Casimir inequalities for a spin-(½, 5/2) Heisenberg strip with two sites, one triangle and one square per cell

Each cell n ∈ ℤ has spins aₙ and bₙ of lengths ½ and 5/2 (ħ = 1), and

H = Σₙ [aₙ·bₙ + aₙ·aₙ₊₁ + 2 aₙ·bₙ₊₁ + bₙ·aₙ₊₂].

Bound the ground-state energy per cell, e, in exact rationals by adding angular momenta.

Bounds and percentage ranges are rounded outwards (lower ends down, upper ends up), but a fraction's decimal after ≈ is rounded to the nearest. The gap and percentages come from the printed bounds.

Averaged over n, let x = ⟨aₙ·bₙ⟩, y = ⟨aₙ·aₙ₊₁⟩, z = ⟨aₙ·bₙ₊₁⟩ and u = ⟨bₙ·aₙ₊₂⟩, so that e = x + y + 2z + u. A block here is two groups of spins, with one coupling inside each and one between them. The pairs in a group of total length A add up to [A(A + 1) − Σs(s + 1)]/2, and groups of lengths A ≥ B have a scalar product in [−B(A + 1), AB]. A block's lowest level is a linear inequality on the means, and a linear program combines these.

Single bonds give x ≥ −7/4, y ≥ −3/4, z ≥ −7/4 and u ≥ −7/4, so e ≥ −7/4 − 3/4 − 7/2 − 7/4 = −31/4 = −7.75.

Blocks of three spins:
- With a₁ + a₂ of length 0 or 1, 2 b₂·(a₁ + a₂) + 7 a₁·a₂ is at least 0 − 21/4 = −21/4 or −7 + 7/4 = −21/4, so 2x + 7y + 2z ≥ −21/4 (the last optimum had −49/4).
- a₁·(b₁ + b₂) ≥ −½×(5 + 1), so x + z ≥ −3 (was −7/2).
- a₃·(b₁ + b₄) ≥ −½×(5 + 1), so z + u ≥ −3 (was −7/2).
Then e = (1/7)(2x + 7y + 2z) + (5/7)(x + z) + (z + u) ≥ −3/4 − 15/7 − 3 = −165/28 ≈ −5.8929. An optimal point is x = −3/2, y = 3/28, z = −3/2, u = −3/2.

Blocks of up to four spins:
- With a₂ + b₂ of length 2 or 3, 6 a₁·(a₂ + b₂) + a₂·b₂ is at least −9 − 7/4 = −43/4 or −12 + 5/4 = −43/4, so x + 6y + 6z ≥ −43/4.
- a₃·(b₁ + b₃ + b₄) ≥ −½×(15/2 + 1), so x + z + u ≥ −17/4 (was −9/2).
Then e = (1/6)(x + 6y + 6z) + (5/6)(x + z + u) + (1/6)(z + u) ≥ −43/24 − 85/24 − 1/2 = −35/6 ≈ −5.8333. An optimal point is x = −5/4, y = 1/12, z = −5/3, u = −4/3. Such blocks of five or six gain nothing in x, y, z and u alone.

Bring in the uncoupled p = ⟨bₙ·bₙ₊₁⟩ and q = ⟨aₙ·bₙ₊₂⟩, which must cancel in the end:
- With a₁ + b₂ + b₃ of length ½, 3/2, 5/2, 7/2, 9/2 or 11/2, 11 a₂·(a₁ + b₂ + b₃) + a₁·b₂ + a₁·b₃ + b₂·b₃ is at least −17, −21, −24, −26, −27 or −27, so 11x + 11y + 12z + p + q ≥ −27.
- With a₁ + b₂ of length 2 or 3, −6 b₃·(a₁ + b₂) + 5 a₁·b₂ is at least −30 − 35/4 = −155/4 or −45 + 25/4 = −155/4, so 5z − 6p − 6q ≥ −155/4.
Then e = (1/37)(2x + 7y + 2z) + (30/407)(11x + 11y + 12z + p + q) + (5/37)(x + z + u) + (32/37)(z + u) + (5/407)(5z − 6p − 6q) ≥ −21/148 − 810/407 − 85/148 − 96/37 − 775/1628 = −855/148 ≈ −5.7770. An optimal point is x = −5/4, y = 9/148, z = −235/148, u = −209/148, p = 825/148, q = −65/148.

Bring in the uncoupled r = ⟨bₙ·bₙ₊₂⟩ and t = ⟨bₙ·bₙ₊₃⟩, which must cancel in the end:
- With a₁ + a₂ of length 0 or 1, (a₁ + a₂)·(b₂ + b₃) + 6 a₁·a₂ is at least 0 − 9/2 = −9/2 or −6 + 3/2 = −9/2, so x + 6y + 2z + q ≥ −9/2.
- With b₁ + b₃ + b₄ of length ½, 3/2, 5/2, 7/2, 9/2, 11/2, 13/2 or 15/2, 15 a₃·(b₁ + b₃ + b₄) + b₁·b₃ + b₁·b₄ + b₃·b₄ is at least −24, −30, −35, −39, −42, −44, −45 or −45, so 15x + 15z + 15u + p + r + t ≥ −45.
- With a₁ + b₁ + b₂ of length ½, 3/2, 5/2, 7/2, 9/2 or 11/2, −9 b₃·(a₁ + b₁ + b₂) + 5 (a₁·b₁ + a₁·b₂ + b₁·b₂) is at least −55, −70, −80, −85, −85 or −80, so 5x + 5z − 4p − 9q − 9r ≥ −85.
- b₁·b₄ ≤ 5/2×5/2, so t ≤ 25/4.
Then e = (14/449)(x + 6y + 6z) + (281/4939)(11x + 11y + 12z + p + q) + (14/449)(x + 6y + 2z + q) + (9/449)(15x + 15z + 15u + p + r + t) + (1/449)(5x + 5z − 4p − 9q − 9r) + (314/449)(z + u) + (56/4939)(5z − 6p − 6q) − (9/449)t ≥ −301/898 − 7587/4939 − 63/449 − 405/449 − 85/449 − 942/449 − 2170/4939 − 225/1796 = −10355/1796 ≈ −5.7656. An optimal point is x = −2099/1796, y = 107/1796, z = −2975/1796, u = −2413/1796, p = 9795/1796, q = −675/1796, r = 10465/1796, t = 25/4.

All two-group blocks of up to six among seven consecutive spins (ordered a₁, b₁, a₂, …), with 12 unknowns, give e ≥ −23/4 = −5.75 from 6 inequalities, a separate certificate that is not printed. The uncoupled p, q, r and t were picked with hindsight, by trying subsets of the means in this program's certificate.

From above, take products of blocks in which two groups at full length are coupled to their least total spin. The projection theorem gives the moments, and a bond between blocks has their product. Periods of 1, 2, 3 and 4 cells were searched.
- Single spins, repeated every cell: point a₁ up and b₁ down. Then x = −5/4, y = 1/4, z = −5/4 and u = −5/4, so e ≤ −19/4 = −4.75.
- Pairs, repeated every cell: couple b₂ with a₁ to total spin 2, pointing up, so that ⟨a₁·b₂⟩ = −7/4, ⟨bᶻ₂⟩ = 7/3 and ⟨aᶻ₁⟩ = −1/3. Then x = −7/9, y = 1/9, z = −7/4 and u = −7/9, so e ≤ −89/18 ≈ −4.9444.
- Up to four spins, repeated every two cells: couple b₂ + b₅ (spin 5) with a₁ + a₄ (spin 1) to total spin 4, pointing up, so that, for example, ⟨a₁·b₂⟩ = −3/2, ⟨bᶻ₂⟩ = 12/5 and ⟨aᶻ₁⟩ = −2/5. Then x = −24/25, y = 4/25, z = −3/2 and u = (−24/25 − 3/2)/2 = −123/100, so e ≤ −503/100 = −5.03.

Numerically, locally translation-invariant density matrices on 7 spins certify e ≥ −5.525 (6 s for the best cluster tried), and a matrix-product state of bond dimension 32 certifies e ≤ −5.498 (1 s). The gap between the rational bounds −23/4 (from all two-group blocks) and −503/100 is 0.720, about 13% of |e| ≈ 5.498. By the numerical bounds, the rational lower bound's own error is 31 to 35% of that gap.

The matrix-product state has x = −1.2632, y = 0.2025, z = −1.5745, u = −1.2889, p = 6.0034, q = −1.0428, r = 5.9541 and t = 6.0277 (uncertified). Its excess over −10355/1796 is the sum of each inequality's slack times its multiplier:

inequality | slack | multiplier | product
x + 6y + 6z ≥ −43/4 | 1.2548 | 14/449 | 0.0391
11x + 11y + 12z + p + q ≥ −27 | 1.3989 | 281/4939 | 0.0796
x + 6y + 2z + q ≥ −9/2 | 0.2600 | 14/449 | 0.0081
15x + 15z + 15u + p + r + t ≥ −45 | 1.0862 | 9/449 | 0.0218
5x + 5z − 4p − 9q − 9r ≥ −85 | 2.5962 | 1/449 | 0.0058
z + u ≥ −3 | 0.1366 | 314/449 | 0.0955
5z − 6p − 6q ≥ −155/4 | 1.1139 | 56/4939 | 0.0126
t ≤ 25/4 | 0.2223 | 9/449 | 0.0045

These products, from the rounded means, add up to 0.2670.

With coupling J on the x, y and u bonds, e = Jx + Jy + 2z + Ju. Keep to coupled pairs. Other blocks then matter too:
- a₃·(b₁ + b₃) ≥ −½×(5 + 1), so x + u ≥ −3.
- a₃·(b₁ + a₂) ≥ −½×(3 + 1), so y + u ≥ −2.

J | optimal x, y, z, u | e ≥
0 to 1 | −5/4, 1/6, −7/4, −5/4 | −7/2 − (7/3)J
1 to 14/9 | −5/4, 1/12, −5/3, −4/3 | −10/3 − (5/2)J
14/9 to 7 | −5/4, −1/28, −5/4, −7/4 | −5/2 − (85/28)J
7 to 8 | −5/4, −1/4, −1/2, −7/4 | −1 − (13/4)J